The order of the low levels of H₅³⁺ (centred tetrahedron, R = 3 bohr)

Two electrons move in the continuum around fixed nuclei: H(2), H(3), H(4) and H(5) form a regular tetrahedron, at a distance R from H(1) at its centre, where R = 3. In atomic units Ĥ = h₁ + h₂ + 1/r₁₂, with h = −∇²/2 − 1/r_H(1) − 1/r_H(2) − 1/r_H(3) − 1/r_H(4) − 1/r_H(5). Energies omit the nuclear repulsion, 4·1/3 + 6·1/4.899 ≈ 2.558. The point group is Td, with H(1) at (0, 0, 0) and H(2) at (1.73, 1.73, 1.73) and the others placed by symmetry. Levels are numbered 1¹A₁, 2¹A₁, … in each sector. How much of their order can be proved?

Bounds are rounded outwards (lower ones down, upper ones up). Gaps come from the printed numbers.

The states of h below −0.66 are counted by the eigenvalues above 1 of its Birman–Schwinger kernel. Expanding that in 1425 Sturmians, with a bound on the rest, shows that eigenvalue number 22 is at most 0.972, so there are only 21: 4×a₁ + 4×t₂ + e + t₁. Gaussian orbitals |i⟩ approximate those, and t₂ more allow for correlation. Bounds on their residuals prove h ≥ Σ eᵢ|i⟩⟨i| − 0.66(1 − P), where P projects on all 24. These are the main ones used below, with their radius about the centre of charge, their mean inverse distance from each kind of centre (which shows where they sit) and their e:

orbital | √⟨r²⟩ | ⟨1/r_H(1)⟩ | ⟨1/r_H(2)⟩ | e
1a₁ | 1.73 | 0.98 | 0.34 | −1.8434
1t₂ | 3.01 | 0.38 | 0.42 | −1.4539
2a₁ | 3.11 | 0.59 | 0.40 | −1.3182
2t₂ | 3.20 | 0.39 | 0.32 | −1.0526

Without repulsion a configuration has its bare energy, the sum of its e. A state with an electron outside P is only known to lie above −1.8434 − 0.66 = −2.5034, a ceiling on every bound from these orbitals. Bazley's projection restores part of the repulsion: by Cauchy–Schwarz, 1/r₁₂ is at least the operator that is (Q r₁₂ Q)⁻¹ on a set Q of configurations and 0 elsewhere, so that replacement lowers every level. Here Q holds all 576 products, and the true Ĥ in the same space gives upper bounds (27 s). Each gap is relative to the level's distance below the one-electron ion at −1.843.

level | leading configuration (uncertified) | its bare energy | lower | upper | gap
1¹A₁ | (1a₁)² 83% | −1.8434 − 1.8434 = −3.6868 | −3.209 | −3.187 | 1.6%
1³T₂ | 1a₁ 1t₂ 97% | −1.8434 − 1.4539 = −3.2973 | −2.999 | −2.990 | 0.78%
1¹T₂ | 1a₁ 1t₂ 90% | −1.8434 − 1.4539 = −3.2973 | −2.951 | −2.935 | 1.5%
1³A₁ | 1a₁ 2a₁ 98% | −1.8434 − 1.3182 = −3.1616 | −2.857 | −2.843 | 1.4%
2¹A₁ | 1a₁ 2a₁ 64% | −1.8434 − 1.3182 = −3.1616 | −2.758 | −2.703 | 6.4%
1¹E | (1t₂)² 96% | −1.4539 − 1.4539 = −2.9078 | −2.676 | −2.671 | 0.60%
1³T₁ | (1t₂)² 98% | −1.4539 − 1.4539 = −2.9078 | −2.676 | −2.670 | 0.73%
2¹T₂ | (1t₂)² 54% | −1.4539 − 1.4539 = −2.9078 | −2.614 | −2.600 | 1.8%
2³T₂ | 1a₁ 2t₂ 96% | −1.8434 − 1.0526 = −2.8960 | −2.597 | −2.579 | 2.4%
3¹T₂ | 1a₁ 2t₂ 75% | −1.8434 − 1.0526 = −2.8960 | −2.571 | −2.549 | 3.1%
3³T₂ | 1t₂ 2a₁ 96% | −1.4539 − 1.3182 = −2.7721 | −2.530 | −2.518 | 1.8%

The same calculation puts every other level at −2.509 or above, so exactly 2·1 + 1·2 + 4·3 + 4·9 = 52 states lie lower, counting each level's spin and spatial degeneracy. The proved order is 1¹A₁ < 1³T₂ < 1¹T₂ < 1³A₁ < 2¹A₁ < {1¹E, 1³T₁} < 2¹T₂ < 2³T₂ < 3¹T₂ < 3³T₂, with overlapping enclosures in braces.

Separate Temple–Lehmann bounds with correlated Gaussians narrow 1¹A₁ to [−3.192867, −3.192687], 1³T₂ to [−2.9923274, −2.9922704] and 1¹T₂ to [−2.940118, −2.939979].

Where one configuration makes up at least half of both a triplet and a singlet of the same symmetry, the best of these enclosures test Hund's rule. The means are those of the pure configuration in each spin:

configuration | levels | ⟨r₁₂⟩ | ⟨1/r₁₂⟩ | singlet − triplet | lower level
1a₁ 1t₂ | 1³T₂, 1¹T₂ | 3.51, 3.00 | 0.323, 0.417 | [0.0521524, 0.0523484] | triplet
1a₁ 2a₁ | 1³A₁, 2¹A₁ | 3.40, 3.16 | 0.329, 0.493 | [0.085, 0.154] | triplet
1a₁ 2t₂ | 2³T₂, 3¹T₂ | 3.47, 3.30 | 0.333, 0.392 | [0.008, 0.048] | triplet